The order of the levels of a Woods–Saxon model of the neutrons in ¹³²Sn

In the continuum in three dimensions, H = −21∇² + V(r), in MeV and fm, with V(r) = −43/(1 + e^(1.5(r − 6.5))). The spin–orbit term −0.7(ℓ·s)V′/r is added. The parameters are round model values. A level's label starts with its number of radial nodes plus one. In what order do the bound levels come, as 82 spin-½ particles fill them, and how short a proof does each step have?

Bounds are rounded outwards (lower ones down, upper ones up), and each staircase's heights away from the curve that it bounds, sometimes with an extra margin. Gaps between levels come from the printed numbers.

At a fixed energy ε, the reduced radial function obeys w″ = Qw, with Q = ℓ(ℓ + 1)/r² + (U − ε)/21 and U the whole potential. By Sturm's theorem its zeros count the sector's levels below ε, and raising Q can only remove zeros. So a staircase above Q can prove that one level is below ε, and a staircase below Q that the next is above. The table lists consecutive levels from a validated integration, leaving out the deepest, with the running number of states. It then gives the gap to the next level, between the middles of their intervals and relative to the lower one's binding energy, a separating ε, and the fewest steps found for the two staircases, with at most 60 each and round radii.

level | E between | states | gap | ε | steps
2p1/2 | −15.83 and −15.82 | 40 | 14% | −14.8 | 44 + 19
1g9/2 | −13.68 and −13.67 | 50 | 31% | −12 | 16 + 7
1g7/2 | −9.49163 and −9.49162 | 58 | 0.027% | – | none found
2d5/2 | −9.48907 and −9.48906 | 64 | 18% | −8.6 | 55 + 19
3s1/2 | −7.749 and −7.748 | 66 | 3.2% | – | none found
2d3/2 | −7.503 and −7.502 | 70 | 14% | – | none found
1h11/2 | −6.443 and −6.442 | 82 | 64% | −5.2 | 22 + 14
2f7/2 | −2.339 and −2.338 | 90 | 50% | – | none found
3p3/2 | −1.170 and −1.169 | 94 | 47% | – | none found
1h9/2 | −0.6212 and −0.6211 | 104 | – | – | –
In this model the 82 particles close the 1h11/2 shell, at least 4.10 below 2f7/2.

Two of these pairs of staircases are written out below. On a step of height ±k², let a be k times its length. Then y = w′/w becomes k(y + k tanh a)/(k + y tanh a) for +k², and k(y − k tan a)/(k + y tan a) for −k². w starts at zero, and the last step adds a zero if it's entered with y < −k. A wall is an infinitely high step, which starts w at zero or ends the count. Each row gives the radius where a step ends, its height (proved in interval arithmetic), a, the new y and the zeros so far. The proof itself uses unrounded a and y.

For 1g9/2 < −12, ℓ = 4 and ℓ·s = 2, and a staircase above Q must give at least one zero:
r | height | a | y | zeros
2.05 | wall | – | ∞ | 0
2.8 | 3.283 | 1.359 | 2.068 | 0
3.3 | 1.077 | 0.5189 | 1.314 | 0
3.7 | 0.367 | 0.2423 | 0.9621 | 0
4 | −0.001 | 0.009487 | 0.7464 | 0
4.3 | −0.203 | 0.1352 | 0.5591 | 0
4.6 | −0.355 | 0.1787 | 0.3860 | 0
4.9 | −0.467 | 0.2050 | 0.2183 | 0
5.6 | −0.539 | 0.5139 | −0.1680 | 0
5.9 | −0.459 | 0.2032 | −0.3242 | 0
6.2 | −0.323 | 0.1705 | −0.4680 | 0
6.4 | −0.207 | 0.09099 | −0.5622 | 0
6.7 | −0.011 | 0.03146 | −0.6803 | 0
7 | 0.189 | 0.1304 | −0.7828 | 0
7.5 | 0.468 | 0.3421 | −0.8947 | 0
∞ | 0.766 | – | k ≈ 0.8752 | 1

For 1g7/2 > −12, ℓ = 4 and ℓ·s = −5/2, and a staircase below Q must give no zeros:
r | height | a | y | zeros
2.85 | 1.002 | 2.853 | 1.008 | 0
3.5 | 0.195 | 0.2870 | 0.6907 | 0
4.1 | −0.199 | 0.2677 | 0.3990 | 0
5.8 | −0.39 | 1.062 | −0.3356 | 0
6.3 | −0.173 | 0.2080 | −0.5103 | 0
6.9 | 0.107 | 0.1963 | −0.6406 | 0
∞ | 0.444 | – | k ≈ 0.6663 | 0

For 1h11/2 < −5.2, ℓ = 5 and ℓ·s = 5/2, and a staircase above Q must give at least one zero:
r | height | a | y | zeros
2.25 | wall | – | ∞ | 0
2.95 | 4.126 | 1.422 | 2.282 | 0
3.4 | 1.649 | 0.5779 | 1.532 | 0
3.7 | 0.8 | 0.2683 | 1.219 | 0
4 | 0.401 | 0.1900 | 0.9829 | 0
4.2 | 0.092 | 0.06066 | 0.8369 | 0
4.4 | −0.074 | 0.05441 | 0.7041 | 0
4.6 | −0.214 | 0.09252 | 0.5794 | 0
4.8 | −0.33 | 0.1149 | 0.4596 | 0
5 | −0.424 | 0.1302 | 0.3427 | 0
5.2 | −0.497 | 0.1410 | 0.2269 | 0
5.8 | −0.548 | 0.4442 | −0.1094 | 0
6 | −0.504 | 0.1420 | −0.2156 | 0
6.2 | −0.428 | 0.1308 | −0.3154 | 0
6.4 | −0.329 | 0.1147 | −0.4073 | 0
6.6 | −0.213 | 0.09230 | −0.4900 | 0
6.8 | −0.088 | 0.05933 | −0.5629 | 0
7 | 0.036 | 0.03795 | −0.6261 | 0
7.3 | 0.206 | 0.1362 | −0.6944 | 0
7.7 | 0.379 | 0.2463 | −0.7499 | 0
14 | 0.558 | 4.706 | 0.8120 | 1
∞ | 0.401 | – | k ≈ 0.6332 | 1

For 2f7/2 > −5.2, ℓ = 3 and ℓ·s = 3/2, and a staircase below Q must give at most one zero:
r | height | a | y | zeros
1.85 | 1.7 | 2.412 | 1.325 | 0
2.35 | 0.37 | 0.3041 | 0.9158 | 0
2.75 | −0.22 | 0.1876 | 0.6032 | 0
3.1 | −0.55 | 0.2596 | 0.3341 | 0
3.5 | −0.81 | 0.3600 | −0.004115 | 0
3.9 | −0.99 | 0.3980 | −0.4232 | 0
5.8 | −1.19 | 2.073 | 0.9167 | 1
6.2 | −1.02 | 0.4040 | 0.3494 | 1
6.5 | −0.82 | 0.2717 | 0.08775 | 1
6.8 | −0.62 | 0.2362 | −0.09913 | 1
7.1 | −0.41 | 0.1921 | −0.2306 | 1
7.5 | −0.2 | 0.1789 | −0.3435 | 1
8.2 | 0.02 | 0.09899 | −0.4334 | 1
∞ | 0.24 | – | k ≈ 0.4899 | 1